Bounds on the spread of a 2π hole in carbonyl sulfide

Carbonyl sulfide, OCS, is linear, in the order O–C–S along z. It has O–C = 1.16 Å and C–S = 1.57 Å. Ĥ is the Coulomb Hamiltonian of 10 electrons (20 more are frozen) in 9 orbitals: 2π⁴ 9σ² 3π⁴ of Hartree–Fock (RHF) in cc-pVDZ, and the 4 virtual combinations closest to the STO-3G space. Its rounded integrals define a finite-basis problem, not the continuum one. Energies are in eV, with totals counted from E(RHF) = −510.290 Eh. The Fock levels are 2π −17.89 (60% on O), 9σ −17.21 (73% on S), 3π −11.35 (78% on S), 4π 5.64 (60% on C), 10σ 10.45 (51% on S) and 11σ 27.28 (53% on C). Percentages are uncertified weights of orbitals on atoms and, below, of vectors in excitations i → a of the RHF determinant (only the largest are listed).

ψ is the lowest of 1386 ¹A₁ states (in C₂v). An electron is suddenly removed from 2π. Bound the probability F(t) that the ion is left less than t above ψ, from k Lanczos steps on the normalized hole state. Their diagonal and off-diagonal elements a_k and b_k are fixed by its first 2k energy moments (ψ comes from an untimed, verified diagonalization). Bounds are rounded outwards. Widths are taken from the printed bounds; other table entries, intermediate steps and diagnostics use unrounded values.

The 2π spin orbital has occupation 0.9831, and its hole spreads over 2212 ²B₂ states with mean a₁ = 18.315, against Koopmans' 17.89. The variance, b₁² = 6.155², is 57% 2π 3π → 4π, 14% 2π 9σ → 10σ and 9.8% 3π² → 4π. By Cantelli, F(10) ≤ 6.155²/(6.155² + 8.315²) < 0.355 and F(34) ≥ 15.685²/(6.155² + 15.685²) ≈ 0.866.

With a₂ = 34.627 and b₂ = 12.626, the orthonormal polynomials at t = 22 are p₁ = 3.685/6.155 = 0.5987 and p₂ = (−12.627×0.5987 − 6.155)/12.626 = −1.0862. So a line at 22 can hold at most 1/(1 + 0.5987² + 1.0862²) < 0.395. It does so when the Lanczos matrix is extended to 3×3 with the diagonal element 22 − 12.626×0.5987/(−1.0862) ≈ 29.0, which gives the rounded weights 0.5747 at 14.3, 0.3940 at 22 and 0.0313 at 45.6. By the Chebyshev–Markov–Stieltjes inequalities, its weight below t, without and with that line, encloses the true one: F(22) is in [0.574, 0.969]. No gap is needed.

The chain goes on with (a, b) = (50.7, 18.6), (64.7, 27.2), …, and 32 steps take 170 ms. The table bounds F(t), and its last row the most that any cell of a fine partition of the energy axis can hold:
t | k = 1 | k = 2 | k = 4 | k = 8 | k = 16 | k = 32
10 | [0, 0.355] | [0, 0.135] | [0, 0.017] | [0, 0.002] | [0, 0.001] | [0, 0.001]
14 | [0, 0.671] | [0, 0.520] | [0, 0.266] | [0, 0.079] | [0.001, 0.010] | [0.001, 0.003]
16 | [0, 0.877] | [0, 0.873] | [0.032, 0.839] | [0.291, 0.789] | [0.689, 0.764] | [0.757, 0.758]
18 | [0, 0.998] | [0.101, 0.950] | [0.512, 0.863] | [0.668, 0.812] | [0.752, 0.768] | [0.757, 0.758]
20 | [0.069, 1] | [0.380, 0.962] | [0.671, 0.881] | [0.721, 0.842] | [0.756, 0.784] | [0.763, 0.765]
22 | [0.263, 1] | [0.574, 0.969] | [0.728, 0.905] | [0.744, 0.882] | [0.759, 0.848] | [0.763, 0.831]
26 | [0.609, 1] | [0.752, 0.983] | [0.779, 0.966] | [0.798, 0.952] | [0.833, 0.932] | [0.842, 0.924]
34 | [0.866, 1] | [0.872, 1] | [0.913, 0.995] | [0.928, 0.991] | [0.938, 0.987] | [0.947, 0.981]
any one line | ≤ 1 | ≤ 0.93 | ≤ 0.83 | ≤ 0.77 | ≤ 0.76 | ≤ 0.76

Diagonalization (uncertified) finds the main lines 0.76 at 15.39 (72% 2π hole), 0.074 at 22.13 (57% 3π² → 4π), 0.080 at 25.95 (50% 2π 3π → 4π) and 0.016 at 29.80 (47% 2π 3π → 4π). The widest interval left, at t = 26, is 0.05 eV from the line at 25.95. By k = 32, at least 24% of the 2π hole is provably outside its strongest line.

For each hole, the same bounds on F at a window's two ends bound the weight in it:
hole | occupation | a₁ | b₁ | k | heaviest Ritz line | window | weight in it
2π | 0.983 | 18.32 | 6.16 | 32 | 0.756 at 15.39 | 13 to 17 | [0.755, 0.756]
9σ | 0.990 | 17.45 | 2.60 | 32 | 0.970 at 17.03 | 15 to 19 | [0.970, 0.971]
3π | 0.985 | 11.67 | 4.02 | 32 | 0.957 at 10.91 | 9 to 13 | [0.956, 0.957]